Delsarte–Yudin and Cohn–Woo three-point bounds for 35 particles on the sphere S¹⁰ with the logarithmic repulsion −ln r

N = 35 classical particles lie on the unit sphere in ℝ¹¹, and r is the chord between two. The energy E sums −ln r over all 595 pairs, and E₀ is its minimum.

Bounds are rounded outwards (lower ones down, upper ones up). The percentages that pairs and triples leave or close come from the printed bounds, and shares of the slack are rounded so that they add up.

With t = x·y = 1 − r²/2, a pair has f(t) = −½ ln(2 − 2t). The zonal polynomials of S¹⁰ are P₁ = t, P₂ = (11t² − 1)/10, P₃ = (13t³ − 3t)/10, P₄ = (65t⁴ − 26t² + 1)/40, … By the addition theorem, each structure factor S_k = 1 + (2/35) Σ_pairs P_k(t) is a sum of squares. For h = Σ c_k P_k,
E = 612.5 c₀ − 17.5 h(1) + Σ_pairs (f − h) + 17.5 Σ_(k≥1) c_k S_k,
so E₀ ≥ 612.5 c₀ − 17.5 h(1) if h ≤ f and c₁, c₂, … ≥ 0.

Where should h touch f? The uniform moments are ⟨t^j⟩ = 0, 1/11, 0, 3/143, … If S₁ to S_m vanished, a particle's 34 partners would have Σ t^j = 35⟨t^j⟩ − 1 = −1, 24/11, −1, −38/143, … up to j = m. Rule m, the Gauss or Radau quadrature for these sums, puts w partners at each root t of a polynomial. As f's derivatives are nonnegative, its Hermite interpolant there is an h ≤ f. Each has c_k ≥ 0, and proves E₀ ≥ 17.5 Σ w f. The last column is the rule's own 1 + Σ w P_(m+1)(t), which no real configuration can make negative. All entries are calculated from the unrounded t and w.
m | polynomial | t (w) | f(t) | lower bound | S_(m+1)
1 | 34t + 1 | −1/34 (34) | −0.3611 | −214.84 | −2.4
2 | (t + 1)(363t − 13) | −1 (2.14), 0.036 (31.86) | −0.6931, −0.3283 | −209.03 | −1.5
3 | 253t² + 110t − 13 | −0.531 (6.83), 0.097 (27.17) | −0.5597, −0.2957 | −207.488 | 1.3
At m = 4, the rule has a root outside (−1, 1). Rule 3 has S₅ = 1.5, S₆ = 0.77, S₇ = 0.84, S₈ = 1.1, S₉ = 1.0, and nothing negative up to k = 16, so by duality those degrees add nothing.

For an explicit h of degree 3, round the nodes to −0.5, −0.5, 0.1, 0.1 (doubled where h is tangent). Calculated unrounded and shown to 6 decimals, f's divided differences are
order 0: −0.549306, −0.549306, −0.293893, −0.293893
order 1: 0.333333, 0.425688, 0.555556
order 2: 0.153924, 0.216446
order 3: 0.104202
h = −0.549306 + 0.333333(t + 0.5) + 0.153924(t + 0.5)² + 0.104202(t + 0.5)²(t − 0.1)
= −0.346763 + 0.502888t + 0.247707t² + 0.104202t³
= −0.324245 + 0.526935 P₁ + 0.225188 P₂ + 0.080156 P₃.
Here f − h = (t + 0.5)²(t − 0.1)² f⁽⁴⁾(ξ)/24 ≥ 0, h(1) = 0.508034 and E₀ ≥ −207.50.

Could real particles follow rule 3? Call its shells A, B. The polynomials ℓ_a = Σ ℓ_ak P_k that are 1 on shell a and 0 on the others are 0.1539 − 1.592 P₁, 0.8461 + 1.592 P₁. Sums of their products would be uniform averages, so a pair in shell c, at t, would carry 35 Σ ℓ_ak ℓ_bk P_k(t)/n_k − ℓ_a(1)δ_bc − ℓ_b(1)δ_ac triangles with the other sides a and b, where n_k = 1, 11 counts harmonics. The table uses the unrounded t and ℓ.
ab on c | Gram determinant | count
AA on A | −0.148 | −0.58
AB on A | 0.48 | 6.406
BB on A | 0.689 | 20.769
AA on B | 0.48 | 1.609
AB on B | 0.689 | 5.216
BB on B | 0.974 | 20.959
The count is negative for AA on A. About one particle, each of its B partners would see others at azimuthal cosines −0.546 (×5.216), 0.088 (×20.959), so (from the unrounded values) their structure factors on S⁹ would start 0, 0, 0.22, 1.33, 1.46, 0.76.

For three distinct particles x, y, z let u = x·y, v = x·z, p = y·z − uv and q = (1 − u²)(1 − v²). The zonal polynomials of the azimuths about x become Q₀ = 1, Q₁ = p, Q₂ = (10p² − q)/9, Q₃ = (4p³ − pq)/3, Q₄ = (56p⁴ − 24p²q + q²)/33, Q₅ = (224p⁵ − 140p³q + 15pq²)/99, … Averaged over triples, M_k[i, j] = 33⟨u^i v^j Q_k⟩ + ⟨u^(i+j) (1 − u²)^k⟩ is positive semidefinite, by the same addition theorem, and the Gram determinant requires q ≥ p². A semidefinite program adds this up to total degree D, and interval arithmetic verifies its bound.
D | moments | nearest shells t (w) with w > 0.06, uncertified | lower bound | seconds
6 | 22 | −1 (0.1), −0.53 (6.6), −0.02 (3.1), 0.11 (24.2) | −207.459 | 0.1
8 | 40 | −0.61 (4.3), −0.21 (4.9), 0.1 (24.1), 0.35 (0.6) | −207.3375 | 0.4
10 | 66 | −0.61 (4.7), −0.34 (0.4), −0.002 (18.3), 0.19 (10.6) | −207.3245 | 1.6
12 | 101 | −0.6 (4.9), 0 (19.4), 0.2 (9.7) | −207.3229 | 2.4
14 | 146 | −0.6 (4.9), 0 (19.4), 0.2 (9.7) | no gain | 7.2
16 | 203 | −0.6 (4.9), 0 (19.4), 0.2 (9.7) | no gain | 9.4

The best of 1000 numerical descents has, numerically, 6 kinds of site (16 + 8 + 6 + 2 + 2 + 1), with t from −0.827 to 0.406. Its verified energy gives −207.3229 ≤ E₀ ≤ −207.2712. Random positions average −190.60, so the correlation energy (the amount that the upper bound saves) is 16.67. Pairs alone leave 1.3% of the correlation energy. Triples close 13.4% of that at D = 6, 69.4% at D = 8, 75.4% at D = 10, 76.2% at D = 12, 76.2% at D = 14 and 76.2% at D = 16, leaving 0.31%.

At D = 8 the gain over pairs (uncertified) falls to 57% without M₀, 21% without M₁ and 50% without M₂. It stays above 95% without any one of q ≥ p², M₃ and M₄. At D = 12, S₁ to S₅ are 0, 0, 0, 1.5, 1.3 in the relaxed optimum (where 0 means under 10⁻⁴) and 0, 0.0046, 0.0089, 1.5, 1.2 in the trial. On the trial, the certificate's slack comes from M₂ (30%), penalized triangles (28%), M₃ (23%), pairs off the contacts (13%) and smaller terms (6%). No pair's slack can exceed the gap, so interval bounds on it show that a ground state has every r ≥ 0.3.